Temple and Schur bounds for Fe₃Mn as a cubane

Sites 1, 2, 4 are Fe³⁺ (s = 5/2); site 3 is Mn²⁺ (s = 5/2). H = Σ J Sᵢ·Sⱼ over 6 bonds (model values, cm⁻¹):
J = 44 on 2–4
J = 40 on 1–2, 1–4
J = 5 on 1–3, 2–3
J = 4 on 3–4
Bound E(S), the lowest energy of total spin S, and find the ground state's spin.

Bounds are rounded outwards (lower ones down, upper ones up), and the squared elements w and the terms of Schur's sum are rounded up. Errors and differences come from the printed numbers.

With S(…) summing spins, H is H₀ = 44 S₂·S₄ + 40 S₁·S(2,4) + 5 S(1,2,4)·S₃ plus V = −S₃·S₄. If S(2,4) and S(1,2,4) have spins a and b, H₀ has Kambe's levels ε = 2 a(a+1) + 17.5 b(b+1) + 2.5 S(S+1) − 581.875. Also −S₃·S₄ ≥ −(5/2)×(5/2) = −6.25.

By Weyl, a sector's nth level is at least its nth ε − 6.25; ρ is this bound for n = 2. Its first Kambe state has ⟨H⟩ = η ≥ E, where each bond of V adds J × projection factors × the dot product of the groups it joins. V's squared elements w to other states follow from 6j symbols, and only nonzero ones are listed. Temple gives E ≥ η − Σw/(ρ − η) if η < ρ. The Schur complement gives E ≥ L if L < ρ and Σ w/(ε − 6.25 − L) ≤ η − L.

S = 2, 21 multiplets: (a, b) = (2, 1/2) at ε = −541.75, (3, 1/2) at −529.75, (1, 3/2) at −497.25, (2, 3/2) at −489.25, …
  η = −541.75 − 1×(−2/3)×(−7/4) = −6515/12, between −542.9167 and −542.9166, and ρ = −536.
  To (3, 1/2) at −529.75: w = 147/16 = 9.1875
  To (1, 3/2) at −497.25: w < 7.467
  To (2, 3/2) at −489.25: w < 2.723
  To (3, 3/2) at −477.25: w = 21/5 = 4.2
  Temple: E ≥ −542.9167 − 23.5775/6.9166 ≥ −546.326.
  Schur: L = −544.328 works, as 9.1875/8.328 + 7.467/40.828 + 2.723/48.828 + 4.2/60.828 ≤ 1.1033 + 0.1829 + 0.0558 + 0.0691 = 1.4111 ≤ 1.4113.

S = 3, 24 multiplets: (a, b) = (2, 1/2) at ε = −526.75, (3, 1/2) at −514.75, (1, 3/2) at −482.25, (2, 3/2) at −474.25, …
  η = −526.75 − 1×(−2/3)×(5/4) = −6311/12, between −525.9167 and −525.9166, and ρ = −521.
  To (3, 1/2) at −514.75: w = 75/16 = 4.6875
  To (1, 3/2) at −482.25: w < 10.67
  To (2, 3/2) at −474.25: w < 3.889
  To (3, 3/2) at −462.25: w = 6
  Temple: E ≥ −525.9167 − 25.2465/4.9166 ≥ −531.052.
  Schur: L = −527.142 works, as 4.6875/6.142 + 10.67/38.642 + 3.889/46.642 + 6/58.642 ≤ 0.7632 + 0.2762 + 0.0834 + 0.1024 = 1.2252 ≤ 1.2253.

Diagonalization certifies −543.76455 ≤ E(2) ≤ −543.76454. Errors from that upper end, relative to η − E ≈ −542.9166 + 543.76454 = 0.84794, with Schur and Ritz keeping the lowest Kambe states exactly:
  Weyl: ≥ −548 (499%)
  Temple: ≥ −546.326 (302%)
  1 state: ≥ −544.328 (66%), ≤ −542.9166 (100%)
  2 states: ≥ −543.805 (4.8%), ≤ −543.488 (33%)
  3 states: ≥ −543.776 (1.4%), ≤ −543.645 (14%)
  5 states: ≥ −543.76498 (0.052%), ≤ −543.7608 (0.44%)
  9 states: ≥ −543.76456 (<0.01%), ≤ −543.76441 (0.015%)
Second-order perturbation theory, −542.9166 − 9.1875/12 − 7.467/44.5 − 2.723/52.5 − 4.2/64.5 ≈ −543.967, is too low by 24% of η − E.

For other spins Weyl gives E(1) ≥ −513.5 from (1, 3/2), E(4) ≥ −468.5 from (1, 3/2), E(0) ≥ −435 from (0, 5/2), and no less for the rest. So S = 2 is lowest, by between −527.142 + 543.76454 = 16.62254 and −525.9166 + 543.76455 = 17.84795 cm⁻¹.